# A lower bound from separate bonds, with squares for the couplings between them: one C=O bond of methyl vinyl ketone

Methyl vinyl ketone (C₄H₆O, SMILES C=CC(C)=O, with its heavy atoms numbered from the left). Bond lengths in Å: C3–O 1.21. We keep 4 electrons in 4 atom-centred combinations of RHF/6-31G orbitals, and freeze the other 34. They are 1 = sp(C3→O), 2 = sp(O→C3), 3 = p(C3), 4 = p(O). Only the Coulomb integrals (pp|qq) and the larger exchange integrals (pq|pq) are kept, and the mean field of the others is included in h.

H = Σ h_pq E_pq + ½ Σ (pq|rs) (E_pq E_rs − δ_qr E_ps), where E_pq = a†_p↑ a_q↑ + a†_p↓ a_q↓. It is defined by these rounded integrals, in units of 10 millihartree, with h_pq = h_qp and (pq|rs) = (qp|rs) = (rs|pq). Any others are zero.
h11 = −204, h22 = −290, h33 = −167, h44 = −234, h12 = −73, h34 = −19
(11|11) = 80, (11|22) = 61, (11|33) = 62, (11|44) = 46, (22|22) = 113, (22|33) = 44, (22|44) = 82, (33|33) = 62, (33|44) = 36, (44|44) = 80
(13|13) = 8, (24|24) = 9

Proved bounds are rounded outwards, the gaps between them come from the printed numbers, and a number after “at most” is rounded up. Means, estimates and other approximate numbers below are rounded one at a time, so a list of them can miss its exact total in the last digit, and one that shows as zero may just be small. The bounds and gains that are used to compare choices come from unrounded coefficients, so a proof with rounded ones can differ from them. Choices that are combined are tuned again together, so their gains do not simply add.

The aim is to bound the lowest energy E of 4 electrons from below, while solving nothing larger than two orbitals. Write E12 for E_pq with p = 1 and q = 2, n1 = E11, T12 = E12 + E21, d1 = n1 (n1 − 1)/2 for double occupation, and |X|² = X†X.

An exchange integral K = (pq|pq) contributes −½ K n_p n_q − 2K S_p·S_q + K P_pq to H, where S_p is the spin in orbital p and P_pq = (E_pq² + E_qp²)/2 moves a pair. Between fragments, count its first term as part of the Coulomb repulsion.

## Choosing the fragments

Keep together pairs of orbitals that form bonds in the Hartree–Fock state, and give each fragment the number of electrons that it has there, rounded:
A: orbitals 1 and 2, joined by h12 = −73, with two electrons
B: orbitals 3 and 4, joined by h34 = −19, with two electrons
Solving each bond in the mean field of the rest gives occupations near m = (0.8, 1.2, 0.7, 1.3). The potential that these put on each orbital from the other fragments is (100.4, 131.55, 99.2, 129.8). Measure each fragment's excess of electrons Q, and each bond's dipole D, from them:
QA = n1 + n2 − 2, QB = n3 + n4 − 2
DA = (n1 − n2)/2 + 0.2, DB = (n3 − n4)/2 + 0.3

Then, with the mean field's double counting as the constant,
H = −238.18 + HA + HB + W − 16 S1·S3 + 8 P13 − 18 S2·S4 + 9 P24
HA = −103.6 n1 − 158.45 n2 + 80 d1 + 113 d2 + 61 n1 n2 − 73 T12
HB = −67.8 n3 − 104.2 n4 + 62 d3 + 80 d4 + 36 n3 n4 − 19 T34
W = 56.375 QA QB − 10.75 QA DB − 8.75 QB DA + 45.5 DA DB

## A trial state

Each bond's lowest singlet comes from a 3 × 3 matrix. With the electrons created in the order of their orbitals, up before down, the fragments' states are close to
φA = 31|20⟩ + 44|↑↓⟩ − 44|↓↑⟩ + 50|02⟩, with ⟨HA⟩ ≈ −334.26 and ⟨DA²⟩ ≈ 0.43
φB = 20|20⟩ + 47|↑↓⟩ − 47|↓↑⟩ + 50|02⟩, with ⟨HB⟩ ≈ −164.16 and ⟨DB²⟩ ≈ 0.31
From the unrounded means, their product Φ has an energy of about −736.61. Mixing in a little of what the couplings do to it, in amounts that are tuned numerically with the whole of H, gives
ψ = (1 − 0.19 DA DB) Φ
and summing exactly over its determinants shows that E ≤ −737.84.

## A first bound

Each P_pq − 2 S_p·S_q is at least −1, as its two parts act on different occupations, so the exchange contributes at least −17. W has only cross terms, and since 2xy ≥ −x² − y², it becomes a sum of squares once enough of each Q² and D² is added. What is added is subtracted from that fragment's Hamiltonian. The amounts are tuned numerically. A Q² costs nothing so long as the fragment still prefers its own number of electrons, but a D² costs its mean value, so the tuning keeps those small.

Completing squares exactly, with the last Q eliminated, confirms that
W + 72.7 QA² + 33.4 QB² + 22.5 DA² + 25.1 DB² ≥ 0.
Subtract from each fragment's Hamiltonian all the terms that were added for it to complete squares, and also μQ, with μ = −18, which changes nothing as the Q add up to zero. Its lowest levels with each number of electrons, rounded down, are then these.

| fragment | 0 | 1 | 2 | 3 | 4 |
| --- | --- | --- | --- | --- | --- |
| A | −327.70 | −304.77 | −344.28 | −309.09 | −342.80 |
| B | −171.86 | −167.73 | −173.15 | −158.01 | −157.86 |

Adding the lowest of each gives E ≥ −238.18 − 17 − 344.28 − 173.15 = −772.61.

The lower bound is at most 34.77 below the upper bound. Evaluating each nonnegative part in ψ shows where that slack lies.

| part | slack |
| --- | --- |
| the bound on the exchange | 17.00 |
| the quadratic form | 15.31 |
| fragment A, above its lowest level | 1.14 |
| fragment B, above its lowest level | 1.31 |
| rounding of the total and of the rows above | 0.01 |

## What to improve

The couplings lower the energy from Φ to ψ by only about 1.23, as they act at second order, while this bound pays for them at first order. The cure is to use squares whose large part gives zero on Φ.

With the best coefficients, better squares would gain this much (computed, not proved).

| better squares for | gain |
| --- | --- |
| the exchange | 13.67 |
| the dipoles | 16.23 |

Treat the exchange and the dipoles. Together they could gain about 30.97.

Besides rounding, two things can make a proof fall short: its tuning leaves safety margins, and it doesn't split a coupling between two fragments if either unrounded part would be under a fifth of it.

## Squares for the exchange

The spin S_p of one orbital in a bond turns the bond's singlet into its triplet. So does the anti-Hermitian spin current S_pq − S_qp, where S_pq = ½ a_p† σ a_q with σ the Pauli matrices. A combination Y of the two annihilates the singlet if, apart from its sign, the current's coefficient is the covalent amplitude divided by the sum of the ionic ones. Rounding that gives
Y1 = S1 − 0.54(S12 − S21)
Y2 = S2 + 0.54(S12 − S21)

For a spin S_r in another fragment, summing over components, |α Y_p + ½ τ S_r|²/α = τ S_p·S_r + α |Y_p|² + (τ²/4α) S_r², and α can grow until an excited level of p's fragment comes down to its ground state. With tuned values, and rounding up,
−16 S1·S3 + 45|Y1|² + 1.43 S3² ≥ 0
−18 S2·S4 + 62|Y2|² + 1.31 S4² ≥ 0

Removing a pair from orbital p, with b_p = a_p↓ a_p↑, either starts from Q > 0 in its fragment or ends at Q < −1. With brackets for the projectors on these, and e_p = 1 − n_p + d_p for an empty orbital, the squares |α b_p [Q > 0] + τ b_q|²/α + |α′ b_p† [Q < −1] + τ b_q†|²/α′ give, after rounding up,
8 P13 + 30.6 d1 [QA > 0] + 2.1 d3 + 110 e1 [QA < −1] + 0.59 e3 ≥ 0
7 P24 + 50 d2 [QA > 0] + 0.98 d4 + 22.5 e2 [QA < −1] + 2.18 e4 ≥ 0
2 P24 + 22 d4 [QB > 0] + 0.19 d2 + 11 e4 [QB < −1] + 0.37 e2 ≥ 0

## Squares for the dispersion

Give half of each product of two dipoles to each of its bonds. The terms of W with a dipole are then Σ D V, where the fields are
VA = −8.75 QB + 22.75 DB
VB = −10.75 QA + 22.75 DA
D doesn't vanish on a bond's state φ, but the anti-Hermitian current E_pq − E_qp excites φ in nearly the same way. So R = D + y (E_pq − E_qp) nearly annihilates it, when y minimizes the length of Rφ:
RA = DA − 0.44(E12 − E21), with ⟨|RA|²⟩ ≈ 0.001 in φA
RB = DB − 0.34(E34 − E43), with ⟨|RB|²⟩ ≈ 0.010 in φB
The current drops out of the cross term of the square w |R + V/2w|² = w |R|² + D V + V²/4w, because it commutes with V. That replaces D V by −V²/4w, a polarization energy, and subtracts w |R|² from the bond's Hamiltonian. So w can grow until that brings one of the bond's other levels down to φ. Tuning all the coefficients together gives w = 62.9 for A and w = 35.8 for B. What is left of W is its terms with two Q, which we call W′.

## The improved bound

Completing squares exactly, with the last Q eliminated, confirms that
W′ − VA²/251.6 − VB²/143.2 + 40.8 QA² + 28.1 QB² + 4 DA² + 2.3 DB² ≥ 0.
Subtract from each fragment's Hamiltonian all the terms that were added for it to complete squares, and also μQ, with μ = −18, which changes nothing as the Q add up to zero. Its lowest levels with each number of electrons, rounded down, are then these.

| fragment | 0 | 1 | 2 | 3 | 4 |
| --- | --- | --- | --- | --- | --- |
| A | −334.75 | −305.45 | −336.14 | −335.09 | −297.77 |
| B | −165.60 | −160.65 | −167.36 | −166.48 | −162.91 |

Adding the lowest of each gives E ≥ −238.18 − 336.14 − 167.36 = −741.68.

The lower bound is at most 3.84 below the upper bound. Evaluating each nonnegative part in ψ shows where that slack lies.

| part | slack |
| --- | --- |
| the squares for S1·S3 | 0.66 |
| the squares for P13 | 0.32 |
| the squares for S2·S4 | 0.61 |
| the squares for P24 | 0.57 |
| the square with RA | 0.06 |
| the square with RB | 0.99 |
| the quadratic form | 0.24 |
| fragment A, above its lowest level | 0.25 |
| fragment B, above its lowest level | 0.13 |
| rounding of the total and of the rows above | 0.01 |

## Result

So −741.68 ≤ E ≤ −737.84 is proved for this Hamiltonian. The window is 3.84 wide (about 38 millihartree). Diagonalizing in floating point gives E ≈ −738.38, which isn't part of the proof.